Lowest level of a polyomino of 19 squares with free and hard walls

· A B · C · ·
D E F G H I J
K L M N O · ·
· P Q R S · ·

In the union of these 19 unit squares, a particle has the energy ∫|∇ψ|² + ∮αψ², so that ∂ψ/∂n + αψ = 0 on the boundary. Here α = ∞ (hard, ψ = 0) along the left of DK and the top of D; and α = 0 (free, or Neumann) on every other wall. Bound the lowest eigenvalue λ, in the continuum. Where is the coarse lower bound's slack?

Bounds are rounded outwards (lower ones down, upper ones up). Gaps come from the printed bounds.

Along a straight run of squares, the energy per unit probability is at least the lowest level of an interval with the same length and end coefficients.

direction | runs | length | α at the ends | level ≥
along x | AB | 2 | 0, 0 | 0
along x | C | 1 | 0, 0 | 0
along x | DEFGHIJ | 7 | 0, ∞ | 0.0503
along x | KLMNO | 5 | 0, ∞ | 0.0986
along x | PQRS | 4 | 0, 0 | 0
along y | AELP, BFMQ, CHOS | 4 | 0, 0 | 0
along y | DK | 2 | 0, ∞ | 0.6168
along y | GNR | 3 | 0, 0 | 0
along y | I, J | 1 | 0, 0 | 0

No square's two runs are cheaper than A's, so slicing gives only λ ≥ 0.

From above, try a piecewise bilinear ψ with these corner values:

 ·  5  6  7 17 17  ·  ·
 0  0  6 10 15 17 19 20
 0  4  7 11 14 17 19 20
 0  6  9 12 14 15  ·  ·
 ·  9 10 12 14 15  ·  ·

Summed over A to S, ∫|∇ψ|² = (136 + 60 + 16 + 64 + 168 + 102 + 100 + 40 + 24 + 6 + 160 + 78 + 88 + 40 + 34 + 52 + 40 + 24 + 6)/6 = 619/3 and ∫ψ² = (712 + 1920 + 9808 + 64 + 732 + 2652 + 5674 + 8950 + 11676 + 13692 + 304 + 1560 + 3466 + 5872 + 8116 + 2626 + 4180 + 6096 + 7572)/36 = 23918/9. So λ ≤ 1857/23918 ≤ 0.07765.

Hersch's method gives each shared edge its own number p, and adds p∫ψ² over that edge to the energy on one side and −p∫ψ² on the other, which changes nothing in total. Each square then separates into intervals with these Robin coefficients at their ends (α at walls), and λ is at least the lowest square's level. The table gives each interval's two coefficients and its ground state, with rounded constants and coordinates measured within the square, and adds up the exact levels, each rounded down.

square | x ends: ground state | y ends: ground state | level ≥
A | (0, −0.209): cosh(0.474x) | (0.309, 0): cos(0.529(1−y)) | −0.2245 + 0.2796 = 0.0551
B | (0.209, 0): cos(0.442(1−x)) | (−0.134, 0): cosh(0.374(1−y)) | 0.1952 − 0.1403 = 0.0549
C | (0, 0): 1 | (0.056, 0): cos(0.234(1−y)) | 0.0549
D | (∞, −1.649): sinh(1.49x) | (−0.095, ∞): sin(1.51(1−y)) | −2.2184 + 2.2736 = 0.0552
E | (1.649, −0.326): sin(0.734x + 0.42) | (−0.148, −0.309): cosh(0.695y − 0.22) | 0.5388 − 0.4826 = 0.0562
F | (0.326, −0.272): sinh(0.185x + 0.64) | (−0.037, 0.134): cos(0.299y + 0.12) | −0.0341 + 0.0891 = 0.0550
G | (0.272, −0.173): cos(0.224x − 0.88) | (0.005, 0): cos(0.0707(1−y)) | 0.0502 + 0.0049 = 0.0551
H | (0.173, −0.12): cos(0.178x − 0.77) | (0.085, −0.056): cos(0.155y − 0.50) | 0.0316 + 0.0240 = 0.0556
I | (0.12, −0.056): cos(0.237x − 0.47) | (0, 0): 1 | 0.0560
J | (0.056, 0): cos(0.234(1−x)) | (0, 0): 1 | 0.0549
K | (∞, −1.012): sinh(0.190x) | (0, 0.095): cos(0.303y) | −0.0361 + 0.0920 = 0.0559
L | (1.012, −0.332): sin(0.529x + 0.48) | (−0.313, 0.148): cosh(0.473(1−y) + 0.32) | 0.2794 − 0.2235 = 0.0559
M | (0.332, −0.198): cos(0.256x − 0.91) | (−0.045, 0.037): cosh(0.0984(1−y) + 0.40) | 0.0653 − 0.0097 = 0.0556
N | (0.198, −0.121): cos(0.227x − 0.72) | (0.009, −0.005): cos(0.0628y − 0.14) | 0.0517 + 0.0039 = 0.0556
O | (0.121, 0): cos(0.341(1−x)) | (0.028, −0.085): cosh(0.246y + 0.11) | 0.1162 − 0.0606 = 0.0556
P | (0, −0.212): cosh(0.477x) | (0, 0.313): cos(0.532y) | −0.2279 + 0.2829 = 0.0550
Q | (0.212, −0.166): sin(0.103x + 0.45) | (0, 0.045): cos(0.211y) | 0.0106 + 0.0443 = 0.0549
R | (0.166, −0.086): cos(0.253x − 0.58) | (0, −0.009): cosh(0.0950y) | 0.0640 − 0.0091 = 0.0549
S | (0.086, 0): cos(0.289(1−x)) | (0, −0.028): cosh(0.168y) | 0.0835 − 0.0283 = 0.0552

Hence λ ≥ 0.0549, set by B, C, J, Q and R. Subdividing tightens this. Each row below uses the optimal p on its grid for the lower bound, and Rayleigh–Ritz with piecewise biquadratic functions for the upper one. Graded parts grow as 1:3:5:… from both ends.

parts per side | numbers p | functions | lower | upper | gap/upper | time
1 | 26 | 94 | 0.0553 | 0.0696 | 21% | 10 ms
2 equal | 128 | 340 | 0.0591 | 0.0679 | 13% | 30 ms
4 graded | 560 | 1288 | 0.0624 | 0.0663 | 5.9% | 90 ms
8 graded | 2336 | 5008 | 0.0640 | 0.0656 | 2.4% | 0.3 s
16 graded | 9536 | 19744 | 0.06469 | 0.06534 | 0.99% | 1.7 s

With undivided squares, the best p makes all 19 levels equal, and their Lagrange multipliers act as probabilities. On the best trial state the 19 inequalities have a total slack of 0.06534 − 0.0553 ≈ 0.010. The shares, uncertified, are:

square | multiplier | trial probability | slack
J | 12.4% | 13.3% | <0.1%
I | 11.1% | 11.6% | 0.8%
C | 9.8% | 10.1% | 2.4%
H | 8.8% | 9.1% | 1.5%
O | 7.6% | 8.1% | 1.1%
S | 7.2% | 7.5% | 0.1%
R | 6.1% | 6.2% | 0.3%
G | 6.2% | 6.2% | 3.9%
N | 6.1% | 6.2% | 0.9%
Q | 4.4% | 4.3% | 0.6%
M | 4.1% | 3.9% | 1.5%
F | 3.7% | 3.3% | 2.4%
P | 3.1% | 2.8% | 5.5%
B | 3.1% | 2.6% | 4.5%
L | 2.0% | 1.8% | 3.0%
A | 2.3% | 1.4% | 34.5%
E | 1.6% | 1.2% | 24.1%
K | 0.3% | 0.3% | 2.5%
D | 0.1% | 0.1% | 10.4%